Sums of squares for the gap of a 5-state chain with a matrix-product ground state

On an infinite chain with the states |0⟩, |1⟩, |2⟩, |3⟩, |4⟩, Ω has amplitudes ⋯A(s₁)A(s₂)⋯, where
A(0) = [[0,1,−1], [1,0,0], [1,0,0]]
A(1) = [[1,0,0], [0,−1,1], [0,−1,1]]
A(2) = [[1,0,0], [0,−1,−1], [0,1,−1]]
A(3) = [[1,0,0], [0,1,−1], [0,1,1]]
A(4) = [[0,1,1], [−1,0,0], [1,0,0]]
In H = Σhᵢ, each h projects 2 adjacent sites on the kernel of their density matrix in Ω. Bound the bulk gap Δ.

All bounds are rounded outwards (lower ones down, upper ones up). The percentage width comes from the printed bounds, as does the percentage after “at least”, which is rounded down.

The entries of A(s₁)A(s₂) give the 2-site states that occur in Ω:
(1,1): −2|04⟩ + |11⟩ + |12⟩ + |13⟩ + |21⟩ + |22⟩ + |23⟩ + |31⟩ + |32⟩ + |33⟩ + 2|40⟩
(1,2): −2|02⟩ + |10⟩ + |14⟩ + |20⟩ + |24⟩ + |30⟩ + |34⟩ − 2|41⟩ + 2|43⟩
(1,3): −2|03⟩ − |10⟩ + |14⟩ − |20⟩ + |24⟩ − |30⟩ + |34⟩ + 2|41⟩ − 2|42⟩
(2,1): |01⟩ + |02⟩ + |03⟩ + 2|14⟩ − 2|20⟩ − 2|34⟩ − |41⟩ − |42⟩ − |43⟩
(2,2): |00⟩ + |04⟩ + 2|12⟩ + 2|21⟩ − 2|23⟩ − 2|32⟩ − |40⟩ − |44⟩
(2,3): −|00⟩ + |04⟩ + 2|13⟩ − 2|21⟩ + 2|22⟩ − 2|33⟩ + |40⟩ − |44⟩
(3,1): |01⟩ + |02⟩ + |03⟩ + 2|14⟩ − 2|24⟩ + 2|30⟩ + |41⟩ + |42⟩ + |43⟩
(3,2): |00⟩ + |04⟩ + 2|12⟩ − 2|22⟩ − 2|31⟩ + 2|33⟩ + |40⟩ + |44⟩
(3,3): −|00⟩ + |04⟩ + 2|13⟩ − 2|23⟩ + 2|31⟩ − 2|32⟩ − |40⟩ + |44⟩
They span 9 of 25 dimensions. Products of length 2 span all 3×3 matrices and 3 sites have exactly 9 zero-energy states. So on any longer stretch those differ only by their end indices, and Ω is the infinite chain's only one. The range of h, split into the parts P that it does not mix, is the orthogonal complement, spanned by these vectors:
P₁: |23⟩ − |32⟩; |00⟩ − |04⟩ − |21⟩ − |23⟩; |00⟩ + |04⟩ + |23⟩ + |31⟩; |00⟩ − |11⟩ + |22⟩ + |44⟩; |00⟩ + |11⟩ − |33⟩ + |44⟩; |00⟩ − |12⟩ − |23⟩ + |40⟩; |12⟩ − |13⟩ − |21⟩ + |31⟩; |11⟩ − |13⟩ − |21⟩ + |22⟩ − |23⟩ + |33⟩
P₂: |01⟩ + |02⟩ + |20⟩ + |24⟩; |01⟩ − |02⟩ − |24⟩ − |30⟩; |01⟩ − |03⟩ + |20⟩ − |34⟩; |01⟩ − |14⟩ − |20⟩ + |43⟩; |02⟩ + |10⟩ + |20⟩ − |42⟩; |03⟩ + |10⟩ + |24⟩ + |41⟩; |03⟩ − |10⟩ − |30⟩ + |43⟩; |20⟩ + |30⟩ − |42⟩ − |43⟩

The transfer map E(X) = ΣA(s)XA(s)ᵀ is [[3,2,0,0,2], [2,3,−1,−1,3], [0,1,1,−3,1], [0,1,−3,1,1], [2,3,−1,−1,3]] on X₁₁,X₂₂,X₂₃,X₃₂,X₃₃ and [[−1,−1,0,−2], [1,1,2,0], [0,−2,−1,−1], [2,0,1,1]] on X₁₂,X₁₃,X₂₁,X₃₁. From x³(x − 4)(x² + 8)(x³ − 7x² − 4x + 8) = 0 its top eigenvalue is λ = 7.395, with left eigenvector L = [[1,0,0], [0,1.099,−0.2339], [0,−0.2339,1.099]] and right R = [[1,0,0], [0,1.099,0.2339], [0,0.2339,1.099]]. The next in modulus is 4, so the correlation length is 1.63.

One site has density matrix [[0.1416,0,0,0,0], [0,0.1633,−0.0203,−0.0203,0], [0,−0.0203,0.2385,0.0499,0], [0,−0.0203,0.0499,0.2385,0], [0,0,0,0,0.2181]]. A single mode Σₓe^(ikx)(Oₓ − ⟨O⟩)Ω is orthogonal to Ω, so Δ is at most its energy f/S, where f and S are the Fourier sums over all x of ⟨O₀†HOₓ⟩ and of the connected Cₓ = ⟨O₀†Oₓ⟩. Cₓ and S come from unrounded values. The 9 best distinct bounds from the |s⟩⟨t|, with k the best multiple of π/2 or π/3 for each O:
O | ⟨O⟩ | C₀, C₁, C₂ | f | k | S | Δ ≤
|1⟩⟨0| | 0 | 0.142, 0, −0.00159 | 0.1310 | π/2 | 0.1453 | 0.902
|1⟩⟨1| | 0.163 | 0.137, −0.0211, 0.00383 | 0.1439 − 0.03377 cos k | π | 0.1881 | 0.945
|1⟩⟨2| | −0.0203 | 0.238, 0.0217, 0.00561 | 0.298 + 0.0327 cos k | 0 | 0.303 | 1.10
|2⟩⟨0| | 0 | 0.142, −0.0191, −0.00817 | 0.184 − 0.0351 cos k | π/2 | 0.161 | 1.15
|2⟩⟨1| | −0.0203 | 0.163, 0.0217, 0.00561 | 0.212 + 0.0305 cos k | 0 | 0.228 | 1.07
|2⟩⟨3| | 0.0499 | 0.236, 0.0541, 0.0293 | 0.2953 + 0.01624 cos k | 0 | 0.4709 | 0.662
|2⟩⟨4| | 0 | 0.218, −0.0295, −0.00299 | 0.2686 − 0.03098 cos k | 2π/3 | 0.2607 | 1.09
|4⟩⟨0| | 0 | 0.142, −0.0221, −0.00599 | 0.170 − 0.0577 cos k | π/3 | 0.132 | 1.07
|4⟩⟨2| | 0 | 0.238, −0.0295, −0.00299 | 0.271 − 0.0284 cos k | 2π/3 | 0.281 | 1.02
Optimizing a plane wave of one tensor B that replaces the A's on 1, 2, 3 sites (36, 180, 900 parameters, 5 s) gives Δ ≤ 0.131, 0.119, 0.118 at k = 0.

Lower bounds. Let εₘ be the least nonzero level of m consecutive terms with open ends. Terms more than 1 apart commute, so their products are ≥ 0, and ‖h‖ ≤ 1. Squaring the block and adding its translates, as Knabe did, then gives Δ ≥ (mεₘ − 1)/(m − 1), which no length below makes positive. More flexibly, a semidefinite program makes Σᵢⱼhᵢhⱼ/(m − |i − j|) − γΣhᵢ/m + Y⊗1 − 1⊗Y ≥ 0 on the block, where Y acts on the excited states of m − 1 terms, within each class of strings that they connect. Over all translates Y cancels and only distant products are missing, so H² ≥ γH and Δ ≥ γ.
m | largest matrix | εₘ ≥ | unknowns in Y | γ | seconds
2 | 63 | 0.1277 | 72 | fails (≈ −0.33) | 0.07
3 | 313 | 0.1438 | 3422 | 0.0934 | 12

What mattered at m = 3. Each version of that inequality is limited by a worst block state (uncertified), whose products at distance 0, 1, … add up to about the best γ, in units of its energy. With Y = 0 it has 23, 54, 23% of its energy on successive terms (averaged over degenerate states), whereas Y forces equal shares.
version | % of its energy in the leading parts of h | products by distance | γ
Y = 0 | P₂: 61, P₁: 39 | 1.000, −1.304, 0.092 | none
no products beyond distance 1 | P₂: 51, P₁: 49 | 1.000, −1.170 | none
full | P₂: 55, P₁: 45 | 1.0000, −0.9981, 0.0915 | 0.0934
The best trial state puts 44, 56% of its energy in P₁, P₂.

So 0.0934 ≤ Δ ≤ 0.118, a width of 21% of the upper bound. The level ε₃ exceeds Δ by at least 21%. A ring of 6 sites has gap 0.114 (uncertified).